25 particles with the Coulomb repulsion 1/r in a periodic 3D cell

25 identical classical particles lie in a periodic cell of volume 25, which is a cube. They and their images interact by v(r) = 1/r, in a uniform neutralizing background. Enclose e₀, the least value of the energy per particle e.

Bounds are rounded outwards (lower ones down, upper ones up). Gaps come from the printed bounds.

The edges are 2.924, 2.924, 2.924, and the wave exp(2πik·x) with indices (n₁ n₂ n₃) has k² = q/8.55, where q = n₁² + n₂² + n₃². Take Ewald's split v = s + w with s = erfc(√π r)/r, and let a hat denote the Fourier transform. Then e = b + ½ Σ s(r) + ½ Σ m ŵ(k). The first sum is over a particle's partners and images, averaged over particles, and the second over k ≠ 0, with m = |Σ exp(2πik·x)|²/625. The constant is b = [−ŝ(0) − w(0)]/2 = −1.5. Both sums are nonnegative, and a particle's own images give 2.37×10⁻¹³, so e₀ ≥ −1.5000.

A Bravais lattice fits if its reciprocal basis has integer indices with determinant ±25. The best found are:
basis | q | first three r (partners) | ½ Σ s | ½ Σ m ŵ | e, at most
(2 −1 −2) (1 0 3) (0 3 −1) | 9, 10, 10 | 1.006 (2), 1.103 (2), 1.116 (2) | 0.02933 | 0.03251 | −1.4381
(2 2 1) (1 2 −2) (3 −1 −1) | 9, 9, 11 | 0.943 (2), 1.11 (4), 1.227 (2) | 0.03369 | 0.03582 | −1.4304
(1 2 1) (3 −1 1) (2 −1 −3) | 6, 11, 14 | 0.921 (2), 1.013 (2), 1.026 (2) | 0.04583 | 0.06063 | −1.3935
(2 −1 −1) (1 0 3) (1 3 −1) | 6, 10, 11 | 0.898 (2), 0.95 (2), 1.175 (2) | 0.05083 | 0.06364 | −1.3855
None of 304 numerical descents beats the first.

Following Delsarte and Yudin, move a function g(x) = Σ g_k cos(2πk·x)/25 from the first sum to the second. Both stay nonnegative if g lies below s summed over images and g_k ≥ −ŵ(k), and the bound rises by [g₀ − g(0)]/2. Linear programs find g, and Taylor bounds on boxes prove the inequality. Gaps are relative to the 0.0619 between b and the upper bound. Unused waves have g_k = 0, so their ½ Σ m ŵ is dropped, which is listed for the best trial on the same scale. The relaxed (dual) optimum can give an unused wave an impossible m ≤ −0.002, and the first with k² < 5.5 is named.
q up to | waves | lower bound | gap | dropped | violated | seconds
3 | 26 | −1.4928 | 88% | 53% | m(2 0 0) = −0.69 | 0.2
6 | 80 | −1.4762 | 62% | 53% | m(2 2 0) = −0.16 | 0.3
10 | 146 | −1.4718 | 54% | 12% | m(3 2 2) = −0.090 | 0.3
20 | 388 | −1.4463 | 13% | 0.13% | m(3 3 2) = −0.090 | 0.6
30 | 738 | −1.4453 | 12% | under 0.1% | m(5 2 2) = −0.070 | 1.5
41 | 1140 | −1.4452 | 11% | under 0.1% | m(5 4 1) = −0.021 | 2.0
So −1.4452 ≤ e₀ ≤ −1.4381.

Some waves of the best certificate, with m averaged over those related by symmetry (uncertified; 0 means zero within the solvers' tolerance):
indices | number | q | k | ŵ | ŵ + g_k | m, relaxed | m, trial
(1 0 0) | 6 | 1 | 0.342 | 1.88 | 1.89 | 0 | 0
(1 1 0) | 12 | 2 | 0.484 | 0.653 | 0.644 | 0 | 0
(1 1 1) | 8 | 3 | 0.592 | 0.301 | 0.284 | 0 | 0
(2 0 0) | 6 | 4 | 0.684 | 0.156 | 0.133 | 0 | 0
(2 1 0) | 24 | 5 | 0.765 | 0.0867 | 0.0646 | 0 | 0
(2 1 1) | 24 | 6 | 0.838 | 0.0500 | 0.0295 | 0 | 0
(2 2 0) | 12 | 8 | 0.967 | 0.0180 | 0.0035 | 0 | 0
(2 2 1) | 24 | 9 | 1.026 | 0.0111 | 0 | 0.038 | 0.083
(3 0 0) | 6 | 9 | 1.026 | 0.0111 | 0 | 0.012 | 0
(3 1 0) | 24 | 10 | 1.081 | 0.00690 | 0 | 0.076 | 0.17
(3 1 1) | 24 | 11 | 1.134 | 0.00435 | 0 | 0.21 | 0.083
(2 2 2) | 8 | 12 | 1.185 | 0.00276 | 0 | 0.36 | 0
(3 2 0) | 24 | 13 | 1.233 | 0.00176 | 0 | 0.10 | 0.083
(3 2 1) | 48 | 14 | 1.280 | 0.00113 | 0 | 0.0026 | 0.042
(3 2 2) | 24 | 17 | 1.410 | 0.000310 | 0.00089 | 0 | 0.083
Over all waves, and from unrounded values, the trial's ½ Σ (ŵ + g_k) m is 15% of the gap, with 13% from (3 2 2), and its pairs' s − g is the rest.

The infinite bcc crystal has e = −1.4442. That lies within the enclosure, so no frustration is proved.